A renormalized lower bound for the spin-1 XYZ chain with a field along z

Each site n ∈ ℤ has a spin Sₙ of length 1 (ħ = 1), and

H = Σₙ [SˣₙSˣₙ₊₁ + 0.25 SʸₙSʸₙ₊₁ + 0.8 SᶻₙSᶻₙ₊₁ − 2 Sᶻₙ].

Bound the ground-state energy per site, e, by consistent marginals that a matrix-product tensor compresses.

Bounds are rounded outwards (lower ones down, upper ones up). Gaps come from the printed numbers.

Turning every second spin by π about z makes the summand −SˣₙSˣₙ₊₁ − 0.25 SʸₙSʸₙ₊₁ + 0.8 SᶻₙSᶻₙ₊₁ − 2 Sᶻₙ, and all below is in that frame. Take the matrix-product state with A(+) = [[25, 7], [−7, 6]], A(0) = [[−20, 6], [−6, 3]] and A(−) = [[8, −5], [5, −4]]. On the entries 11, 12, 22 of a symmetric M, its transfer map M → ΣAMAᵀ is [[1089, 30, 110], [−15, −52, 80], [110, −160, 61]], with leading eigenvalue 1100.57. Contracting with the left and right fixed points [[0.904, 0.005], [0.005, 0.096]] and [[0.904, −0.005], [−0.005, 0.096]] (shown rounded) gives ⟨SˣₙSˣₙ₊₁⟩ = 0.69069, ⟨SʸₙSʸₙ₊₁⟩ = 0.09771, ⟨SᶻₙSᶻₙ₊₁⟩ = 0.18318 and ⟨Sᶻₙ⟩ = 0.50454, so e ≤ −1.5776. Bond dimension χ = 16 gives e ≤ −1.578124. The best product state found has −1.555556, which puts the correlation energy at about 0.022568. Gaps to −1.578124, in brackets below, are fractions of that.

Minimizing the energy over density matrices of a window whose left and right marginals agree gives e ≥ −1.69301 on 2 sites (509%), −1.598 on 3 (88%), −1.5812 on 4 (14%) and −1.5800 on 5 (8.3%), the last in 2 s.

Beyond four sites, keep only ω = (1⊗W⊗1)ρ(1⊗W⊗1)ᵀ, of side 9χ², where W sends the inner spins to the product of their matrices: ++ → [[576, 217], [−217, −13]], +0 → [[−542, 171], [104, −24]], +− → [[235, −153], [−26, 11]], 0+ → [[−542, −104], [−171, −24]], 00 → [[364, −102], [102, −27]], 0− → [[−130, 76], [−33, 18]], −+ → [[235, 26], [153, 11]], −0 → [[−130, 33], [−76, 18]], −− → [[39, −20], [20, −9]], and so on. If R and L multiply in one more spin's matrix on the right and on the left, the next length's ω′ ⪰ 0 has tr_right ω′ = (1⊗R)ω(1⊗R)ᵀ and tr_left ω′ = (L⊗1)ω(L⊗1)ᵀ. The state is also averaged over the rotation by π about z, which the four-site ρ must respect. The true state meets all these conditions whatever the tensor, so each entry below is a lower bound on e. A column ends when it stalls, closes the gap or grows costly.

sites | side of ρ | the tensor above | a χ = 3 tensor with energy −1.578109
6 | 729 | −1.57865 (2.3%), 0.2 s | −1.57843 (1.4%), 1 s
8 | 6561 | −1.57840 (1.2%), 0.4 s | −1.578206 (0.36%), 4 s
12 | 3¹² | −1.57838 (1.1%), 0.6 s | −1.578134 (0.044%), 10 s
16 | 3¹⁶ | −1.57838 (1.1%), 0.9 s | −1.578133 (0.040%), 16 s
24 | 3²⁴ | not run | −1.578133 (0.040%), 36 s

Compression leaves a gap of 0.000009 at best in this table, 208 times smaller than the 0.001876 of five full sites. A random χ = 2 tensor gives −1.57884 (3.2%) on 12 sites. Altogether −1.578133 ≤ e ≤ −1.578124. The lower bound comes from the table's entry for 16 sites and χ = 3, and the upper from the state with χ = 16, by separate certificates that are not printed.

uncertified mean, in the turned frame | optimum on 16 sites, χ = 3 | a trial state of large χ
SˣₙSˣₙ₊₁ | 0.6933 | 0.6933
SʸₙSʸₙ₊₁ | 0.0902 | 0.0900
SᶻₙSᶻₙ₊₁ | 0.1944 | 0.1945
Sᶻₙ | 0.5089 | 0.5090